Certified correlations of the spin-1 Heisenberg chain with biquadratic exchange

Each site n ∈ ℤ has a spin Sₙ of length 1 (ħ = 1), and

H = Σₙ [Sₙ·Sₙ₊₁ − (Sₙ·Sₙ₊₁)²].

Bound the mean of O = Sₙ·Sₙ₊₂, averaged over n, in every ground state, and then other correlations.

Bounds are rounded outwards (lower ones down, upper ones up). Widths come from the printed bounds.

The spectrum of O runs from −2 to 1. A matrix-product state of bond dimension χ = 48 has energy at most U = −3.9997 per site. A ground state of H is a trial state for H + tΣₙO, so if that operator's energy is at least L(t), then t⟨O⟩ ≥ L(t) − U.

For t = 0.5, that operator is the sum of the translates of

K = 0.1 S₁·S₂ + 0.4 S₂·S₃ + 0.4 S₃·S₄ + 0.1 S₄·S₅ − 0.2 (S₁·S₂)² − 0.3 (S₂·S₃)² − 0.3 (S₃·S₄)² − 0.2 (S₄·S₅)² + 0.1 S₁·S₃ + 0.3 S₂·S₄ + 0.1 S₃·S₅.

The lowest sectors of K begin at −3.264 for total spin 0, −3.8595 for 1 and −3.170 for 2. So ⟨O⟩ ≥ (−3.860 + 3.9997)/0.5 ≥ 0.279.

For t = −2, take

K = 0.2 S₁·S₂ + 0.3 S₂·S₃ + 0.3 S₃·S₄ + 0.2 S₄·S₅ − 0.2 (S₁·S₂)² − 0.3 (S₂·S₃)² − 0.3 (S₃·S₄)² − 0.2 (S₄·S₅)² − 0.5 S₁·S₃ − S₂·S₄ − 0.5 S₃·S₅.

The lowest sectors of K begin at −4.931 for total spin 0, −5.909 for 1 and −5.109 for 2. So ⟨O⟩ ≤ (−5.909 + 3.9997)/(−2) ≤ 0.955.

Averaged over translations, any state's density matrix on S₁…S₆ has equal marginals on its first and last five spins. Minimizing the energy over all such matrices, at round values of t picked with hindsight from the optimization below, gives:

t | L(t) | ⟨O⟩
−5 | −8.827 | ≤ 0.966
−2 | −5.908 | ≤ 0.955
−1 | −4.979 | ≤ 0.980
0.2 | −4.0121 | ≥ −0.062
0.5 | −3.858 | ≥ 0.283
1 | −3.803 | ≥ 0.196

With t optimized for each side, and shown rounded, the interval closes as follows. Each row rests on separate certificates, which are not printed. At infinite t, H drops out, which leaves a bound on O alone, such as an end of its spectrum. Widths are fractions of the operator's spectral range.

cluster | L(0) | best t (lower, upper) | ⟨O⟩ | width | time
S₁S₂S₃ | −4.351 | 0.728, −∞ | 0.099 to 1 | 30% | 0.06 s
S₁…S₄ | −4.351 | 0.727, −∞ | 0.099 to 1 | 30% | 0.09 s
S₁…S₅ | −4.147 | 0.593, −2.15 | 0.293 to 0.954 | 22% | 0.1 s
S₁…S₆ | −4.147 | 0.593, −2.15 | 0.293 to 0.954 | 22% | 0.3 s

Without any U, S₁…S₆ allows −1.501 to 1; with U = −2.99999 (χ = 1), −0.687 to 1; with U = −3.647 (χ = 2), −0.155 to 1; with U = −3.95 (χ = 4), 0.214 to 0.973.

The same method bounds other means. The last two columns, from the density matrix that gives L(0) and from the trial state, are uncertified.

operator | spectral range | proved on S₁…S₆ | width | at L(0) | trial state
Sₙ·Sₙ₊₁ | 3 | −1.434 to −1.122 | 10% | −1.337 | −1.280
(Sₙ·Sₙ₊₁)² | 3 | 2.566 to 2.880 | 10% | 2.809 | 2.719
Sₙ·Sₙ₊₂ | 3 | 0.293 to 0.954 | 22% | 0.715 | 0.642
Sₙ·Sₙ₊₃ | 3 | −1.142 to −0.289 | 28% | −0.757 | −0.542
Sₙ·Sₙ₊₄ | 3 | 0.103 to 0.954 | 28% | 0.715 | 0.417

These averages over n have consequences. The spins Sₙ and Sₙ₊₁ are entangled for at least some n, as −1.122 < −1, the limit for separable states.